Hydrogen in a spherical cavity with a harmonic potential and a Neumann wall: local-energy bounds

In atomic units, H = −½∇² − 1/r + 0.03125r² acts in the 3D continuum region r < 3, with ∂ψ/∂r = 0 at r = 3. Bound E, the lowest level with ℓ = 3, from both sides. Levels are counted within that sector.

Bounds are rounded outwards (lower ones down, upper ones up). Gaps come from the printed numbers.

Put r = 3x and write the radial function as r³ f(x). On 0 < x < 1,
  Hf = [−16x f″ − 128f′ − (96 − 81x³)f]/(288x).
The boundary condition is f′(1) = −3f(1). If f > 0 inside, E lies between the extremes of the local energy e = Hf/f (Barta). For e to stay finite, f needs f′(0) = −(3/4)f(0) (the cusp).

Degree 1 allows:
  f = 4 − 3x,
  f′ = −3,
  f″ = 0,
  288x·Hf = 288x + 324x³ − 243x⁴,
  e = (32 + 36x² − 27x³)/(128 − 96x).
Expand both polynomials in x^j(1 − x)^(3 − j):
j | numerator | denominator | ratio
0 | 32 | 128 | 0.25
1 | 96 | 288 | 0.33
2 | 132 | 192 | 0.69
3 | 41 | 32 | 1.28
The denominators are positive, so f has no other zero and e is a weighted mean of the ratios. Rows 0 and 3, rounded outwards, prove 0.25 ≤ E ≤ 1.29.

Degree 6 does better:
  f = 92 − 69x − 63x² + 50x³ + 35x⁴ − 40x⁵ + 10x⁶,
  f′ = −69 − 126x + 150x² + 140x³ − 200x⁴ + 60x⁵,
  f″ = −126 + 300x + 420x² − 800x³ + 300x⁴,
  288x·Hf = 24768x − 17952x² − 21988x³ + 29451x⁴ − 13743x⁵ + 3090x⁶ + 2835x⁷ − 3240x⁸ + 810x⁹,
  e = (24768 − 17952x − 21988x² + 29451x³ − 13743x⁴ + 3090x⁵ + 2835x⁶ − 3240x⁷ + 810x⁸)/(26496 − 19872x − 18144x² + 14400x³ + 10080x⁴ − 11520x⁵ + 2880x⁶).
Expand both polynomials in x^j(1 − x)^(8 − j):
j | numerator | denominator | ratio
0 | 24768 | 26496 | 0.93478
1 | 180192 | 192096 | 0.93803
2 | 545852 | 584640 | 0.93365
3 | 907539 | 972000 | 0.93368
4 | 909132 | 969120 | 0.93810
5 | 561556 | 598176 | 0.93878
6 | 210849 | 225216 | 0.93621
7 | 44535 | 47520 | 0.93718
8 | 4031 | 4320 | 0.93310
Rows 8 and 5, rounded outwards, prove 0.93310 ≤ E ≤ 0.93879. Subdivision sharpens that to 0.93310 ≤ E ≤ 0.93710, with e least at x = 1.

The next level in the sector is Δ ≈ 2.71 higher. Polynomials fitted to flatten e about a numerical solution's energy, checked exactly, give:
degree | lower | upper | gap/Δ | seconds
3 | 0.69 | 1.03 | 0.13 | 0.006
5 | 0.927 | 0.945 | 0.0066 | 0.01
7 | 0.93559 | 0.93603 | 1.6e-4 | 0.02
9 | 0.9358068 | 0.9358150 | 3.0e-6 | 0.02
12 | 0.9358108743 | 0.9358108843 | 3.7e-9 | 0.02

At E ≈ 0.9358 the eigenfunction's series begins 1 − 0.75x − 0.686x² + 0.558x³ + 0.301x⁴ − 0.250x⁵, and f/92 begins 1 − 0.75x − 0.685x² + 0.543x³ + 0.380x⁴ − 0.435x⁵. The printed f of degree 6 has ⟨r⟩ ≈ 2.530, against 2.530 for the eigenfunction (both uncertified). Its bounds are 0.0015 Δ apart, while its mean energy is only 9.0e-8 Δ above E (from unrounded values).

The sector's lowest level of H + g/r is concave in g, with slope ⟨1/r⟩. Local-energy bounds put it above 0.976374 at g = 0.1, above 0.895205 at g = −0.1 and below 0.935811 at g = 0. The two chords give 0.40563 ≤ ⟨1/r⟩ ≤ 0.40606.